Ground-state energy in 24 dimensions of matter with the Gaussian core exp(−4r²)

Identical classical particles lie in 24 dimensions at mean density 1, with the pair energy v(r) = exp(−4r²). Bound e₀, the infimum of the energy per particle e over all periodic configurations, with any cell and any number of particles in it.

Bounds are rounded outwards (lower ones down, upper ones up). Gaps come from the printed bounds.

Write v = s + w with s ≥ 0 and ŵ ≥ 0. This Gaussian has v̂(0) = (π/4)¹² = 0.05509, less than v(0) = 1, so take s = v and w = 0. Poisson summation gives
e = b + ½ Σ n s(r) + ½ Σ m ŵ(k),
where n is the mean number of partners at distance r, m ≥ 0 is the Bragg intensity at |k| > 0 (1 for each reciprocal vector of a lattice), and transforms use exp(−2πik·x). Both sums are nonnegative, as in Onsager's argument, so e₀ ≥ b = [ŵ(0) − w(0)]/2 = 0.

Crystals, with the nonzero sum taken over all shells and its tail bounded:
crystal | first two r (n) | ½ Σ n s | first two k (m) | e, at most
Leech | 2 (196560), 2.449 (1.68×10⁷) | 0.0113791 | 2 (196560), 2.449 (1.68×10⁷) | 0.0113791
D₂₄⁺ | 1.414 (1104), 2 (170064) | 0.19506884 | 1.414 (1104), 2 (170064) | 0.1950689
D₂₄ | 1.374 (1104), 1.943 (170064) | 0.3142499 | 1.029 (48), 1.456 (1104) | 0.3142499
D₂₄* | 1.029 (48), 1.456 (1104) | 0.49021332 | 1.374 (1104), 1.943 (170064) | 0.4902134
ℤ²⁴ | 1 (48), 1.414 (1104) | 0.68564772 | 1 (48), 1.414 (1104) | 0.6856478

The sums can't both be small. For any radial Schwartz function g, Σ n g(r) − Σ m ĝ(k) = ĝ(0) − g(0), so g ≤ s and ĝ ≥ −ŵ give Cohn and Kumar's bound e₀ ≥ b + [ĝ(0) − g(0)]/2. One shell, the same in r and k, satisfies this identity for every cubic in x = πr² times e⁻ˣ if x² − 21x + 91 = 0 and n = m = eˣ/((1/6)x − 1). The larger root is x = 14.89, so r = 2.1769 and n = 1972000. A cubic can thus gain at most (1972000/2)(5.859×10⁻⁹ + 0), which rounds up to 0.00578. With x = πr² and y = πk², the transform takes x, x², x³ times e⁻ˣ to 12 − y, 156 − 26y + y², 2184 − 546y + 42y² − y³ times e⁻ʸ. So
g = (0.007 + 0.000345x + 0.000421x² − (2.68×10⁻⁵)x³) e⁻ˣ has
ĝ = (0.0182848 + 0.0033418y − 0.0007046y² + (2.68×10⁻⁵)y³) e⁻ʸ.
Interval arithmetic proves both inequalities for this pair, which gains 0.0056424: e₀ ≥ 0.0056.

Optimized polynomials, verified in the same way. Gaps are relative to the upper bound. The shells (uncertified) are the first with a weight over 0.001 in the relaxed optimum, the cheapest n, m ≥ 0 that obey Poisson's formula to that degree. No configuration need have them.
degree | r (n) | k (m) | lower bound | gap | seconds
3 | 2.177 (1.97×10⁶) | 2.177 (1.97×10⁶) | 0.00577 | 49% | 0.06
7 | 2.073 (5.25×10⁵), 2.66 (1.71×10⁸) | 2.073 (5.25×10⁵), 2.66 (1.71×10⁸) | 0.00901 | 21% | 0.05
11 | 2.032 (3.07×10⁵), 2.543 (4.85×10⁷) | 2.032 (3.07×10⁵), 2.543 (4.85×10⁷) | 0.01034 | 9.1% | 0.07
19 | 2.007 (216714), 2.471 (2.15×10⁷) | 2.007 (216714), 2.471 (2.15×10⁷) | 0.011146 | 2.0% | 0.1
31 | 2.001 (198798), 2.452 (1.73×10⁷) | 2.001 (198798), 2.452 (1.73×10⁷) | 0.0113105 | 0.60% | 0.3
So 0.0113105 ≤ e₀ ≤ 0.0113791. Cohn, Kumar, Miller, Radchenko and Viazovska proved the Leech lattice optimal for every Gaussian, so it is the true ground state here.

On the Leech crystal, the slack n (s − g)/2 or m (ŵ + ĝ)/2 of the last g is shared as 0.1% at r = 2, 0.3% at r = 2.449, 0.7% at r = 2.828, 0.1% at k = 2, 0.3% at k = 2.449, 0.7% at k = 2.828 and 97.8% farther out.

With the g of degree 31, Σ n (s − g) is at most twice the gap of 6.86×10⁻⁵ in any configuration at least as good as the best crystal here. For r ≤ 1.6, s − g ≥ 2×10⁻⁵, so a particle averages at most 6.9 partners there, where an ideal gas has 153. For r ≤ 1.8, s − g ≥ 5.7×10⁻⁷, so a particle averages at most 241 partners there, where an ideal gas has 2600. For 2.1 ≤ r ≤ 2.25, s − g ≥ 7.2×10⁻¹⁰, so a particle averages at most 190556 partners there, where an ideal gas has 440000.